Deep tunnelling of CD₃ in 2-ethylfuran

The CD₃ group of 2-ethylfuran (SMILES CCc1ccco1), with the dihedral O–C–C–C near 60°, turns about its C–C bond. In cm⁻¹, on 2π-periodic functions,

H = −2.75 d²/dφ² + V, V = 1124(1 − cos 3φ)/2 + 7(1 − cos 6φ)/2.

V was fitted to MP2/def2-TZVP energies along a relaxed scan, and F = 2.75 comes from the reduced moment of inertia; the rounded numbers define H.

The ground state, of energy E₀, has period 2π/3. The lowest level whose state gains a phase exp(2πi/3) over that angle lies higher by δ. Bound δ without subtracting two energies. All claims are about this model, not about experiment.

Bounds on E₀, δ and the integrals M and R are rounded outwards (lower ones down, upper ones up), but the tabulated q± and ψ± to the nearest. Ratios, percentages and bounds on δ come from the printed numbers.

Put θ = 3φ, let ψ be the ground state, and write M = ∫ψ² dθ and R = ∫ψ⁻² dθ over one period. Write the other state as fψ, with f(θ + 2π) = exp(2πi/3)f(θ). Then δ = min 24.75∫ψ²|f′|²/∫ψ²|f|². Over any period f changes by √3|f|, so by Cauchy–Schwarz 3|f|² ≤ R∫ψ²|f′|², and δ ≥ 74.25/(MR). Since 4·7 < 1124, V rises all the way from θ = 0 to π, and ψ falls. Now try f = 1 + (exp(2πi/3) − 1)t, with t(θ) = R⁻¹∫₀^θ ψ⁻². It has |f|² = 1 − 3t(1 − t), and ψ²t ≤ θ/R up to π, so ∫ψ²|f|² ≥ M − 3π²/R and δ ≤ 74.25/(MR − 3π²).

A rough E₀ is enough. With c = cos θ, exp(3.3c) has local energy 299.4725 − 480.325c + 262.5275c² ≥ 79.7, which is Barta's lower bound. The state cos^12(θ/2) has ⟨c⟩ = 12/13 and energy 24.75·12²/92 + 1124/26 + 7·25/(13·14) ≈ 38.74 + 43.23 + 0.96. So 79.7 ≤ E₀ ≤ 83.

Start at the barrier top with ψ = 1, ψ′ = 0, and follow ψ″ = qψ, q = (V − E₀)/24.75, into the well. By Sturm's comparison a larger q makes ψ larger. On 4 steps of 45°, use q₊ = (max V − 79.7)/24.75 or q₋ = (min V − 83)/24.75, with values of ψ± at each step's end:

θ | V | q₋ | q₊ | ψ₋ | ψ₊
180° to 135° | 1124.0 to 962.9 | 35.55 | 42.19 | 54.0 | 82.2
135° to 90° | 962.9 to 569.0 | 19.64 | 35.68 | 2060 | 9350
90° to 45° | 569.0 to 168.1 | 3.439 | 19.77 | 14600 | 360000
45° to 0° | 168.1 to 0.0 | −3.354 | 3.572 | held | 2610000

The first entries are cosh(5.962π/4) and cosh(6.496π/4). ψ₋ is held constant from the step on which it would turn down, since the true ψ keeps rising. Integrating exactly, M ≤ 2∫ψ₊² ≤ 3.16×10¹² and R ≤ 2∫ψ₋⁻² ≤ 0.336, which already proves δ ≥ 6.99×10⁻¹¹ cm⁻¹. The table refines the steps, and its starred rows use 82.741 ≤ E₀ ≤ 82.743, from 13 plane waves and a Schur complement.

steps | M | R | δ | upper/lower | time
4 | [4.36×10⁸, 3.16×10¹²] | [0.307, 0.336] | [6.99×10⁻¹¹, 5.55×10⁻⁷] | 7900 | 2 ms
20 | [2.74×10¹⁰, 1.69×10¹¹] | [0.3080, 0.3099] | [1.41×10⁻⁹, 8.80×10⁻⁹] | 6.2 | 3 ms
100 | [5.54×10¹⁰, 8.58×10¹⁰] | [0.30829, 0.30899] | [2.80×10⁻⁹, 4.35×10⁻⁹] | 1.55 | 9 ms
500 | [6.36×10¹⁰, 7.48×10¹⁰] | [0.30836, 0.30890] | [3.21×10⁻⁹, 3.79×10⁻⁹] | 1.18 | 40 ms
2500 | [6.54×10¹⁰, 7.28×10¹⁰] | [0.30837, 0.30888] | [3.30×10⁻⁹, 3.69×10⁻⁹] | 1.12 | 200 ms
2500* | [6.594×10¹⁰, 6.686×10¹⁰] | [0.3088295, 0.3088379] | [3.595×10⁻⁹, 3.647×10⁻⁹] | 1.014 | 200 ms
20000* | [6.633×10¹⁰, 6.646×10¹⁰] | [0.3088330, 0.3088344] | [3.6175×10⁻⁹, 3.6247×10⁻⁹] | 1.0020 | 1.4 s

At 2500 steps the rough E₀ accounts for 88% of ln(upper/lower). In the end E₀ is known to 0.002 cm⁻¹ and δ to 7.2×10⁻¹², or 0.20% of itself; subtraction would need both levels to 14 digits (uncertified, it gives 3.6208×10⁻⁹). Half a tunnelling period of the CD₃ group in 2-ethylfuran is about 0.0046 s. Mathieu's deep-well formula 148.5·√(2/π)·s^(3/4)·exp(−4√s), with s = 1124/24.75 ≈ 45.4141 and the term 7(1 − cos 6φ)/2 ignored, gives 4.07×10⁻⁹, or 1.13 times the lower bound.

Gaps and ratios use the printed bounds unless stated. Intermediate decimals and uncertified values are each rounded from full precision. The final bounds are the row with 20000 steps, and the worked staircase is the first row.